Electrons at fillings 2/9, 2/7 and 3/7 of the n = 2 Landau level, with bare Coulomb repulsion

Spin-polarized electrons on the infinite plane are confined to the n = 2 Landau level, with ν particles per flux quantum. Lengths are in magnetic lengths ℓ, and energies in e²/ℓ. The pair potential is v(r) = 1/r, with transform v̂(k) = 2π/k. The level's form factor is F = 1 − x + (1/8)x², with x = k². We bound ε, the least interaction energy per particle less the uniform mean field, in this projected model.

Bounds are rounded outwards: lower ones and their terms down, and upper ones (the trial states' energies) up. Gaps and percentages come from the printed numbers.

The guiding centres Rⱼ have a structure factor s = ⟨|Σⱼ exp(ik·Rⱼ)|²⟩/N ≥ 0, averaged over angles and without the mean density's peak. Write x = k² and [f] = ∫s f exp(−x/2) dx. A particle has on average aₘ = 2ν − 2(−1)ᵐ + [Lₘ] ≥ 0 partners of relative angular momentum m, with Laguerre's Lₘ(x). The statistics make aₘ = 0 for even m. With U = (1 − x + (1/8)x²)²/(2√x), ε = ε₀ + [U]/2, where ε₀ = −½∫U exp(−x/2) dx = −0.40146, rounded down. Since s ≥ 0, any W ≤ U has [W] ≤ [U]. A certificate is a W whose moment the constraints bound from below. Interval arithmetic proves each inequality for all x > 0.

Those are the pair constraints. For three-fermion operators O, ⟨O†O + OO†⟩ ≥ 0 gives matrix conditions on the same unknowns. T2 is for a pair with odd m and a hole with angular momentum j about it, up to some m + j. Its diagonal is aₘ/4 + [ψ] ≥ 1, where ψ = 2(i!/(i + l)!) xˡ Lᵢ⁽ˡ⁾(x)² exp(−x/2), i = min(m, j) and l = |m − j|. T1 is for three particles, up to some total angular momentum, and starts with 3a₁ + a₃ ≥ 16 − 16/(3ν).

ν = 2/9. Use T2 for m = 3 and j = 2, with ψ = (2/3)x(3 − 3x + (1/2)x²)² exp(−x/2). The optimum with pair constraints alone violates it, with a₃/4 + [ψ] = 0.923.
W = 0.0853L₀ + 0.04L₂ + 0.024825L₃ + 0.0679L₄ + 0.0113L₅ + 0.0233ψ = 0.229325 − 0.482575x + 0.634875x²/2 − 0.409425x³/6 + 0.1244x⁴/24 − 0.0113x⁵/120 + 0.0233ψ ≤ U

x | 0.5 | 1.2 | 2 | 4 | 6.8 | 10 | 15
U | 0.1996 | 0.0002 | 0.0884 | 0.2500 | 0.0001 | 1.937 | 25.76
W | 0.0752 | 0.0001 | 0.0794 | 0.2497 | −0.0010 | 1.880 | 25.65

So [W] = 0.33745 − 0.45865ν + 0.019a₃ + 0.0113a₅ + 0.0233(a₃/4 + [ψ] − 1), and ε ≥ −0.40146 + 0.11776 = −0.28370.

ν = 2/7. Use T2 for m = 3 and j = 2, with ψ = (2/3)x(3 − 3x + (1/2)x²)² exp(−x/2). The optimum with pair constraints alone violates it, with a₃/4 + [ψ] = 0.797.
W = 0.085L₀ + 0.0395L₂ + 0.0249L₃ + 0.0679L₄ + 0.011L₅ + 0.0244ψ = 0.2283 − 0.4803x + 0.6316x²/2 − 0.4065x³/6 + 0.1229x⁴/24 − 0.011x⁵/120 + 0.0244ψ ≤ U

x | 0.5 | 1.2 | 2 | 3.9 | 6.9 | 10 | 15
U | 0.1996 | 0.0002 | 0.0884 | 0.2526 | 0.0005 | 1.937 | 25.76
W | 0.0757 | 0.0002 | 0.0799 | 0.2524 | −0.0005 | 1.877 | 25.73

So [W] = 0.3374 − 0.4566ν + 0.0188a₃ + 0.011a₅ + 0.0244(a₃/4 + [ψ] − 1), and ε ≥ −0.40146 + 0.10347 = −0.29799.

ν = 3/7. Use T2 for m = 1 and j = 1, with ψ = 2(1 − x)² exp(−x/2). The optimum with pair constraints alone violates it, with a₁/4 + [ψ] = 0.754.
W = 0.0533L₀ + 0.014325L₁ + 0.0321L₂ + 0.0542L₄ + 0.0072L₅ + 0.0573ψ = 0.161125 − 0.331325x + 0.4293x²/2 − 0.2888x³/6 + 0.0902x⁴/24 − 0.0072x⁵/120 + 0.0573ψ ≤ U

x | 0.5 | 1.3 | 2 | 4 | 5.8 | 10 | 14.9
U | 0.1996 | 0.0035 | 0.0884 | 0.2500 | 0.0735 | 1.937 | 24.85
W | 0.0657 | 0.0033 | 0.0724 | 0.2300 | 0.0735 | 1.825 | 24.85

So [W] = 0.29345 − 0.32225ν + 0.0072a₅ + 0.0573(a₁/4 + [ψ] − 1), and ε ≥ −0.40146 + 0.07767 = −0.32379.

Upper bounds come from Hartree–Fock states. Uniform occupation gives νε₀, and each density wave adds its direct energy less its exchange.

State | ν = 2/9 | ν = 2/7 | ν = 3/7
uniform occupation | −0.0892 | −0.1147 | −0.1720
stripes | −0.2374 (period 6.1) | −0.2573 (period 6.1) | −0.2931 (period 6.2)
triangular Wigner crystal | −0.2502 | −0.2517 | −0.2730
triangular crystal of 2-particle bubbles | −0.2528 | −0.2734 | −0.2901
triangular crystal of 3-particle bubbles | −0.2115 | −0.2544 | −0.2965
triangular crystal of 4-particle bubbles | – | −0.2182 | −0.2884

Optimized lower bounds follow, first from the pair constraints up to a given m, and last with one group of them left out.

Constraints | ν = 2/9 | ν = 2/7 | ν = 3/7 | Time
s ≥ 0 alone | −0.4015 | −0.4015 | −0.4015 | –
m ≤ 1 | −0.4015 | −0.4015 | −0.4015 | 0.1 s
m ≤ 3 | −0.4015 | −0.4015 | −0.4015 | 0.2 s
m ≤ 5 | −0.2882 | −0.3022 | −0.3297 | 0.09 s
m ≤ 7 | −0.2809 | −0.2976 | −0.3296 | 0.09 s
m ≤ 11 | −0.2807 | −0.2974 | −0.3293 | 0.09 s
m ≤ 15 | −0.2807 | −0.2972 | −0.3291 | 0.1 s
m ≤ 19 | −0.2806 | −0.2972 | −0.3291 | 0.2 s
pairs and T1 to 15 | −0.2806 | −0.2972 | −0.3204 | 0.3 s
pairs and T2 to 4 | −0.2806 | −0.2972 | −0.3224 | 0.2 s
pairs and T2 to 10 | −0.2792 | −0.2945 | −0.3189 | 0.5 s
pairs and T1 to 15 and T2 to 16 | −0.2784 | −0.2934 | −0.3155 | 1.5 s
m ≤ 19 without the statistics' zeros | −0.2806 | −0.2974 | −0.3294 | –
m ≤ 19 without aₘ ≥ 0 | −0.3051 | −0.3130 | −0.3307 | –

With gaps relative to the best trial state's gain over uniform occupation:
At ν = 2/9, −0.2784 ≤ ε ≤ −0.2528 (16%); T1 and T2 close 7.9% of the gap that pairs leave.
At ν = 2/7, −0.2934 ≤ ε ≤ −0.2734 (13%); T1 and T2 close 16% of the gap that pairs leave.
At ν = 3/7, −0.3155 ≤ ε ≤ −0.2965 (15%); T1 and T2 close 42% of the gap that pairs leave.

The first amplitudes at the relaxations' optima are uncertified, and 0 means under 0.0005.

m | 1 | 3 | 5 | 7
pseudopotential Vₘ | 0.360 | 0.315 | 0.259 | 0.205
ν = 2/9: aₘ with pair constraints | 0.29 | 0 | 0 | 0
with T1 and T2 | 0.36 | 0 | 0 | 0.86
in the best trial state | 1.00 | 0.01 | 0.12 | 0.41
ν = 2/7: aₘ with pair constraints | 0.90 | 0 | 0 | 0.30
with T1 and T2 | 0.92 | 0 | 0 | 1.93
in the best trial state | 1.01 | 0.14 | 0.59 | 1.18
ν = 3/7: aₘ with pair constraints | 1.90 | 0.14 | 0 | 5.02
with T1 and T2 | 1.60 | 0.75 | 0.70 | 2.74
in the best trial state | 1.57 | 1.04 | 1.22 | 1.71